Barta and Temple with polynomials for a Coulomb-plus-quadratic potential in a disc

(a) A particle in the unit disc, with ψ = 0 on the boundary, has H = −∇² + V with V = 12r² − 4/r (ħ²/2m = 1). E₀ is its lowest energy with angular momentum ℓ = 1. Enclose E₀.
(b) As in (a), with V = 30r² − 4/r.

Bounds are rounded outwards (lower ones down, upper ones up), the second level without V is rounded down, and energy variances are rounded up. Gaps and percentages come from the rounded numbers as printed.

(a) Writing ψ = re^(iθ)f(r) makes f a radial function in 4 dimensions, with ∇²f = f″ + 3f′/r and weight r³.

If f > 0 inside, Barta's inequality gives E₀ ≥ inf U, where U = Hf/f.

For f = (1 − r)(1 − 3r/5) = 1 − 8r/5 + 3r²/5, Hf = 4/(5r) + 8/5 − 12r/5 + 12r² − 96r³/5 + 36r⁴/5, and
  r(5 − 3r)(U − 36/5) = 4 − 24r + 108r²/5 + 60r³ − 36r⁴ = 36r(r − 1/3)²(1 − r) + 49(r − 2/7)² + 3r²/5 ≥ 0
so E₀ ≥ 36/5 = 7.2.

For f = (1 − r)(1 − 9r/8 + 3r²/8) = 1 − 17r/8 + 3r²/2 − 3r³/8, Hf = 19/(8r) − 7/2 − 3r/8 + 27r²/2 − 51r³/2 + 18r⁴ − 9r⁵/2, and
  r(8 − 9r + 3r²)(U − 25/3) = 19 − 227r/3 + 63r² + 71r³ − 108r⁴ + 36r⁵ = (r − 1/2)²[36r(r − 1)² + (63 − 46r)] + 8(r − 61/96)² + 23/1152 ≥ 0
so E₀ ≥ 25/3 > 8.333.

Without V the second level of this sector is j² > 49, with j the second zero of the Bessel function of order 1. As for hydrogen, −(1/5)∇² − 4/r ≥ −(4/3)²/(1/5) = −80/9, which leaves 4/5 of the kinetic energy. As
  V + 4/r = 12r² ≥ 0
H's second level is E₁ ≥ 196/5 − 80/9 > 30 = ρ. If E₁ ≥ ρ, then (H − E₀)(H − ρ) ≥ 0, so a state of mean energy η < ρ and variance σ² gives Temple's bounds η − σ²/(ρ − η) ≤ E₀ ≤ η.

For f = 1 − 5r/3 + 2r²/3, (H − 10)f = 1/r − 26/3 + 14r + 16r²/3 − 20r³ + 8r⁴. Averaging over the normalized measure, ⟨rⁿ⟩ = 4/(n + 4). Then
  ‖f‖² = ⟨1 − 10r/3 + 37r²/9 − 20r³/9 + 4r⁴/9⟩ = 1 − 8/3 + 74/27 − 80/63 + 2/9 = 5/189
  (f, (H − 10)f) = ⟨1/r − 31/3 + 262r/9 − 214r²/9 − 176r³/9 + 404r⁴/9 − 80r⁵/3 + 16r⁶/3⟩ = 4/3 − 31/3 + 1048/45 − 428/27 − 704/63 + 202/9 − 320/27 + 32/15 = −11/945
  ‖(H − 10)f‖² = ⟨1/r² − 52/(3r) + 928/9 − 232r + 572r²/9 + 512r³ − 6032r⁴/9 + 32r⁵/3 + 1456r⁶/3 − 320r⁷ + 64r⁸⟩ = 2 − 208/9 + 928/9 − 928/5 + 1144/27 + 2048/7 − 3016/9 + 128/27 + 2912/15 − 1280/11 + 64/3 = 86/1155
so η = 10 + (−11/945)/(5/189) = 239/25 and σ² = (86/1155)/(5/189) − (11/25)² < 2.63. Thus E₀ ≥ 239/25 − 2.63/(30 − 239/25) > 9.431.

So 9.431 ≤ E₀ ≤ 9.560, a gap of 0.82% of the kinetic energy (15.7). Numerically (uncertified) E₀ ≈ 9.5149. On the same scale the lower bounds 7.200, 8.333 and 9.431 miss it by 15%, 7.5% and 0.53%, and the upper by 0.29%.

(b) For f = (1 − r)(1 − 3r/5) = 1 − 8r/5 + 3r²/5, Hf = 4/(5r) + 8/5 − 12r/5 + 30r² − 48r³ + 18r⁴, and
  r(5 − 3r)(U − 25/3) = 4 − 89r/3 + 25r² + 150r³ − 90r⁴ = (r − 1/4)²[r(105 − 90r) + 153/8] + 64(r − 5/24)² + 31/1152 ≥ 0
so E₀ ≥ 25/3 > 8.33.

For f = (1 − r)(1 − 3r/2 + 2r²/3) = 1 − 5r/2 + 13r²/6 − 2r³/3, Hf = 7/(2r) − 22/3 + 4r/3 + 98r²/3 − 75r³ + 65r⁴ − 20r⁵, and
  r(1 − r)(6 − 9r + 4r²)(U − 12) = 21 − 116r + 188r² + 40r³ − 402r⁴ + 390r⁵ − 120r⁶ = (r − 1/2)²[(1 − r)[(r − 7/8)²(60 + 120r) + (569/16 − 279r/8)] + 5/2] + 3r/8 ≥ 0
so E₀ ≥ 12.

As for hydrogen, −(1/5)∇² − 4/r ≥ −(4/3)²/(1/5) = −80/9, which leaves 4/5 of the kinetic energy. As
  V + 4/r = 30r² ≥ 0
H's second level is E₁ ≥ 196/5 − 80/9 > 30 = ρ.

For f = 1 − 7r/4 + 3r²/4, (H − 14)f = 5/(4r) − 13 + 43r/2 + 39r²/2 − 105r³/2 + 45r⁴/2. Averaging over the normalized measure, ⟨rⁿ⟩ = 4/(n + 4). Then
  ‖f‖² = ⟨1 − 7r/2 + 73r²/16 − 21r³/8 + 9r⁴/16⟩ = 1 − 14/5 + 73/24 − 3/2 + 9/32 = 11/480
  (f, (H − 14)f) = ⟨5/(4r) − 243/16 + 723r/16 − 223r²/8 − 141r³/2 + 129r⁴ − 315r⁵/4 + 135r⁶/8⟩ = 5/3 − 243/16 + 723/20 − 223/12 − 282/7 + 129/2 − 35 + 27/4 = 17/1680
  ‖(H − 14)f‖² = ⟨25/(16r²) − 65/(2r) + 891/4 − 2041r/4 − 176r² + 9039r³/4 − 9849r⁴/4 − 1080r⁵ + 14535r⁶/4 − 4725r⁷/2 + 2025r⁸/4⟩ = 25/8 − 130/3 + 891/4 − 2041/5 − 352/3 + 9039/7 − 9849/8 − 480 + 2907/2 − 9450/11 + 675/4 = 379/1155
so η = 14 + (17/1680)/(11/480) = 1112/77 and σ² = (379/1155)/(11/480) − (34/77)² < 14.2. Thus E₀ ≥ 1112/77 − 14.2/(30 − 1112/77) > 13.52.

So 13.52 ≤ E₀ ≤ 14.45, a gap of 5.4% of the kinetic energy (17.1). Numerically (uncertified) E₀ ≈ 14.173. On the same scale the lower bounds 8.33, 12.00 and 13.52 miss it by 34%, 13% and 3.8%, and the upper by 1.6%.